The monomer–dimer gas on a three-dimensional net with coordination 5 and 7

The infinite net has sites A, B, C and D in each cell (r₁,r₂,r₃). The bonds are A–B, A–B(−1,0,0), A–B(0,1,0), A–C, A–C(0,1,0), A–D(0,0,−1), A–D(0,−1,−1), B–D, B–D(0,−1,0), C–D, C–D(−1,0,0), C–D(0,−1,0) and their translates, where a bare letter means cell 0. Dimers cover bonds, no two sharing a site, with activity z = 1/2. Bound the pressure p = lim (ln Z)/N per site.

Bounds are rounded outwards (lower ones down, upper ones up). Gaps and percentages come from the printed numbers.

By Heilmann–Lieb the matching polynomial's roots are real, with squares x ≤ 4(7 − 1) = 24. So p is the mean of g(x) = ½ ln(1 + (1/2)x), whose derivatives alternate in sign. By Godsil, ⟨xᵏ⟩ counts closed walks of length 2k on the tree of self-avoiding paths.

From A or D, the paths of 1, 2, … steps number 7, 32, 172, 818, 4038, and the closed walks of 2, 4, … steps 7, 7² + 5×4 + 2×6 = 81, 7³ + 2×7×32 + 5×4² + 2×6² + 172 = 1115, then 16771 and 266191.
From B or C, the paths of 1, 2, … steps number 5, 30, 140, 714, 3478, and the closed walks of 2, 4, … steps 5, 5² + 5×6 = 55, 5³ + 2×5×30 + 5×6² + 140 = 745, then 11129 and 176021.
With 15 rings of 4 bonds per cell, the mean first departs from that on the tree of all non-reversing paths at k = 4: 13980 − 8×15/4 = 13950.

For k = 0, 1, …, the moments mₖ = ⟨xᵏ⟩ begin 1, 6, 68, 930, 13950, 221106, 3635378, 61357302. The means of (24 − x)xᵏ begin 18, 76, 702, 8370, 113694, 1671166.

A Gauss, Radau or Lobatto rule replaces the spectrum by a few weighted nodes with the same moments up to order K, fixing none, one or both ends of x's range as nodes. The others are the roots of a polynomial that is orthogonal under the weight which vanishes at those ends. The rule integrates a Hermite interpolant of g, whose remainder has one sign, so rules with a node at 0 give lower bounds and the others upper bounds.
K = 1: Lobatto gives (3/4) g(0) + (1/4) g(24), so p ≥ 0.320.
   Gauss gives g(6), so p ≤ 0.694.
K = 2: Radau gives (8/17) g(0) + (9/17) g(34/3), so p ≥ 0.502.
   Radau gives (81/89) g(38/9) + (8/89) g(24) ≈ 0.5165 + 0.1153, so p ≤ 0.632.
K = 3: Lobatto gives 0.4072 g(0) + 0.5573 g(351/38) + (239/6732) g(24) ≈ 0 + 0.4810 + 0.0455, so p ≥ 0.526.
   Gauss, from the roots of 16x² − 261x + 478, gives 0.6781 g(2.102) + 0.3219 g(14.21) ≈ 0.244 + 0.337, so p ≤ 0.581.
K = 4: Radau, from the roots of 239x² − 5115x + 20925, gives 0.3100 g(0) + 0.4782 g(5.509) + 0.2118 g(15.89) ≈ 0 + 0.316 + 0.232, so p ≥ 0.548.
   Radau, from the roots of 1715x² − 24327x + 35829, gives 0.6163 g(1.669) + 0.3689 g(12.52) + 0.01475 g(24) ≈ 0.187 + 0.366 + 0.019, so p ≤ 0.572.
K = 5: Lobatto, from the roots of 11943x² − 230417x + 813024, gives 0.2822 g(0) + 0.45706 g(4.6485) + 0.25462 g(14.645) + 0.006105 g(24) ≈ 0 + 0.2745 + 0.2698 + 0.0078, so p ≥ 0.552.
   Gauss, from the roots of 6487x³ − 170643x² + 1086858x − 950334, gives 0.4967 g(1.036) + 0.3538 g(8.360) + 0.1495 g(16.91) ≈ 0.104 + 0.291 + 0.168, so p ≤ 0.563.
K = 6: Radau, from the roots of 475167x³ − 14900951x² + 131007558x − 279868194, gives 0.23290 g(0) + 0.39004 g(3.154) + 0.26714 g(10.619) + 0.10992 g(17.59) ≈ 0 + 0.1846 + 0.2460 + 0.1254, so p ≥ 0.5560.
   Radau, from the roots of 8260089x³ − 200052241x² + 1139487642x − 850074030, gives 0.4611 g(0.8758) + 0.35205 g(7.3449) + 0.1843 g(16.00) + 0.002561 g(24) ≈ 0.0837 + 0.2714 + 0.2025 + 0.0033, so p ≤ 0.5609.

Gaps are relative to the last row's midpoint, p ≈ 0.558, and K = 9 is skipped.
K | p ≥ | p ≤ | gap/p
6 | 0.5560 | 0.5609 | 0.88%
7 | 0.5567 | 0.5591 | 0.43%
8 | 0.5576 | 0.5587 | 0.20%
10 | 0.55796 | 0.55822 | 0.047%
These rules and 10 exact moments took 1 s. The Mayer series begins 3/2 − 17/4 + 155/8 − 6975/64 ≈ −92.36, with growing terms. Over a range of z, K = 8 gives:
z | p ≥ | p ≤
1/8 | 0.241571 | 0.241577
1/4 | 0.37941 | 0.37954
1/2 | 0.5576 | 0.5587
1 | 0.7712 | 0.7770
2 | 1.011 | 1.032
5 | 1.356 | 1.414

The covered share of the sites is ρ = ⟨zx/(1 + zx)⟩. Its derivatives in x alternate too, and the rules without the top node are Padé approximants. These are the first few.
ρ ≤ 6z/(1 + 6z) = 0.7500
ρ ≥ 18z/(3 + 34z) = 0.4500
ρ ≤ (96z + 478z²)/(16 + 261z + 478z²) ≤ 0.6297
ρ ≥ (1434z + 14438z²)/(239 + 5115z + 20925z²) ≥ 0.5389
ρ ≤ (38922z + 582742z² + 950334z³)/(6487 + 170643z + 1086858z² + 950334z³) ≤ 0.5887
K = 10 gives 0.5705 ≤ ρ ≤ 0.5723. The Bethe approximation, which ignores rings, gives p ≈ 0.55755, and that lies 0.073% of p below the lower bound.